Weighted clusters for the transverse-field Ising ferromagnet on the bond-decorated body-centred cubic lattice, h = 2

Spins 1/2 with Pauli matrices X, Y, Z sit on the infinite body-centred cubic lattice with an extra site on every bond. Its 3D cell has five sites (A, B1 to B4), and B1(0,0,−1) is B1 shifted by (0,0,−1) cells. Each cell's eight bonds are equivalent, with J = −1: A–B1, A–B1(0,0,−1), A–B2, A–B2(1,0,0), A–B3, A–B3(−1,−1,−1), A–B4, A–B4(0,1,0).
H = Σ J ZᵢZⱼ − h Σ Xᵢ counts each bond once, with h = 2. Bound the ground-state energy per site, e.

Bounds are rounded outwards (lower ones down, upper ones up). Gaps and percentages come from the printed numbers.

Let z be the mean of ⟨ZZ⟩ over the bonds and x(A), x(B) those of ⟨X⟩ over each letter's sites. Then e = −1.6 z − 0.4 x(A) − 1.6 x(B). A site's X term anticommutes with its half of its bonds, of norm 4 at an A site and 1 at a B site. Their squares add, so e ≥ −(1/5)√(2² + 4²) − (4/5)√(2² + 1²) ≥ −2.6833.

Any state bounds e from above. These repeat a unit along the given cell vectors, perhaps with commuting or disjoint gates on top, so that interval arithmetic can evaluate them on the infinite lattice.
optimized unit | repeated by | e ≤
five unentangled spins | (1,0,0) (0,1,0) (0,0,1) | −2.3323
five spins with 8 commuting gates exp(−iθSᶻSᶻ), one a bond, in local axes | (1,0,0) (0,1,0) (0,0,1) | −2.3402
one 15-site cluster | (1,1,−1) (1,0,1) (0,1,1) | −2.3370
one 15-site cluster joined by three 4-site gates | (1,1,3) (1,0,0) (0,1,0) | −2.3409

For Anderson's cluster bound, spread one cell's total couplings, −8 for z, −2 for x(A) and −8 for x(B), over the matching terms in a cluster, to make an operator W. Averaged over its symmetry copies, ⟨W⟩ = 5e in the ground state, so e ≥ λ/5 for its lowest eigenvalue λ. The weights can be tuned, and other terms added with weights that cancel over equivalent places, since neither changes that average. These are six of 44 clusters tried with tuned weights, each the best trade-off of bound and simplicity in its size range, except II, picked as a weaker contrast:
I, a bond with two of its eight neighbours and one further site: A, B1, A(0,0,1), B1(0,0,−1), A(0,0,−1)
II, A with four of its eight neighbours: A, B1(0,0,−1), B2, B3, B4
III, A with five of its eight neighbours and one further site: A, B1(0,0,−1), B1, B2, B3, B4, A(0,0,−1)
IV, a bond with five of its eight neighbours and one further site: A, B1, A(0,0,1), B1(0,0,−1), A(0,0,−1), B2, B3, B4
V, A with its eight neighbours and two further sites: A, B1(0,0,−1), B1, B2, B3, B4, B2(1,0,0), B4(0,1,0), B3(−1,−1,−1), A(0,0,1), A(0,0,−1)
VI, A with its eight neighbours and three further sites: A, B1(0,0,−1), B1, B2, B3, B4, B2(1,0,0), B4(0,1,0), B3(−1,−1,−1), A(−1,0,0), A(0,−1,0), A(1,1,1)

The table has certified lower bounds on e, with the number of free weights in brackets. The gap is from a row's best bound to the best trial state's energy, relative to that energy's magnitude, 2.3409.
cluster | sites | bonds | equal weights | tuned weights | added pair terms | added three-site terms | gap | seconds
I | 5 | 4 | −2.4051 | −2.3899 (2) | −2.3899 (4) | −2.3899 (6) | 2.1% | 0.1
II | 5 | 4 | −2.4314 | none free | none free | none free | 3.9% | <0.1
III | 7 | 6 | −2.4423 | −2.3753 (6) | −2.3745 (15) | −2.3745 (33) | 1.4% | 0.4
IV | 8 | 7 | −2.4401 | −2.3658 (8) | −2.3639 (25) | −2.3637 (73) | 0.97% | 3
V | 11 | 10 | −2.4435 | −2.3519 (4) | −2.3501 (17) | −2.3500 (69) | 0.39% | 20
VI | 12 | 11 | −2.4435 | −2.3492 (8) | −2.3474 (40) | not run | 0.28% | 7
On VI, tuned weights close 92% of the gap from −2.4435 and added pair terms 1.8%.

Number the sites of VI from 1 to 12. Each row's terms share its weight evenly.
for | terms | equal weight | mean in a ground state of that W | tuned weight
z | 1–2 | −8/11 | 0.556 | −0.7
z | 1–3 | −8/11 | 0.556 | −0.7
z | 1–4, 1–5, 1–6 | −24/11 | 0.669 | −3.3
z | 1–7, 1–8, 1–9 | −24/11 | 0.556 | −2.1
z | 4–10, 5–12, 6–11 | −24/11 | 0.579 | −1.2
x(A) | 1 | −0.5 | 0.253 | −1.8
x(A) | 10, 11, 12 | −1.5 | 0.760 | −0.2
x(B) | 2 | −1 | 0.828 | −0.7
x(B) | 3 | −1 | 0.828 | −0.7
x(B) | 4, 5, 6 | −3 | 0.689 | −4.6
x(B) | 7, 8, 9 | −3 | 0.828 | −2
Equal weights let x(B) be 0.689 on site 4 but 0.828 on the equivalent site 7. Tuning gives these two terms the weights −1.5 and −0.67, and both means become 0.762 in a mixture of the tuned W's lowest states. With these rounded weights, interval Cholesky factorization proves W ≥ −11.7469, so e ≥ −2.3494. The table's −2.3492 comes from a separate certificate, with the weights tuned to seven decimals.

That optimum still tells apart operators that the lattice makes equivalent. Added terms equalize the set below, the best of up to four tried, using four of the 32 further free weights.
added terms | mean beforehand | weight
Y₁Y₂ | −0.070 | 0.14
Y₁Y₃ | −0.070 | 0.12
Y₁Y₄, Y₁Y₅, Y₁Y₆ | −0.084 | −0.5
Y₁Y₇, Y₁Y₈, Y₁Y₉ | −0.070 | 0.3
Y₄Y₁₀, Y₆Y₁₁, Y₅Y₁₂ | −0.088 | −0.06
The eleven earlier weights are now −0.32, −0.39, −4.42, −1.28, −1.59, −1.67, −0.33, −0.31, −0.37, −6.08, −1.24. With this rounding, W ≥ −11.7418, so e ≥ −2.3484, a gain of 0.001. The table's −2.3474 comes from a separate certificate, with all 40 free weights tuned to seven decimals.

The best lower bound is the table's entry for VI with added pair terms, whose certificate isn't printed. So −2.3474 ≤ e ≤ −2.3409, which is 0.0086 to 0.0151 below the unentangled state's −2.3323. Quantum Monte Carlo on 1080 sites at temperature 1/10 gives an uncertified −2.3413 ± 0.0005.
uncertified mean | optimum of cluster VI | best trial state | difference × coefficient in e
z | 0.6023 | 0.6245 | −0.0355
x(A) | 0.4267 | 0.3856 | 0.0164
x(B) | 0.7581 | 0.7422 | 0.0254
The last column adds up to 0.0063, which differs from cluster VI's gap of 0.0065 owing to rounding.

Retuning cluster V, without added terms, at other values of h gives these bounds, beside its uncertified means:
h | e ≥ | z | x(A) | x(B)
0.5 | −1.6525 | 0.97 | 0.06 | 0.24
1 | −1.8034 | 0.88 | 0.14 | 0.45
1.5 | −2.0389 | 0.76 | 0.26 | 0.62
2.5 | −2.7389 | 0.41 | 0.66 | 0.88
3 | −3.1774 | 0.28 | 0.80 | 0.94
4 | −4.1186 | 0.17 | 0.91 | 0.97
Used as a trial state at another h, the original ground state has energy e + (−0.2 x(A) − 0.8 x(B))(h − 2), which can't be below that row's bound. Since e ≤ −2.3409, h = 2.5 gives 0.2 x(A) + 0.8 x(B) ≤ (−2.7389 + 2.3409)/(−0.5) ≤ 0.796 and h = 1.5 gives 0.2 x(A) + 0.8 x(B) ≥ (−2.0389 + 2.3409)/0.5 ≥ 0.604.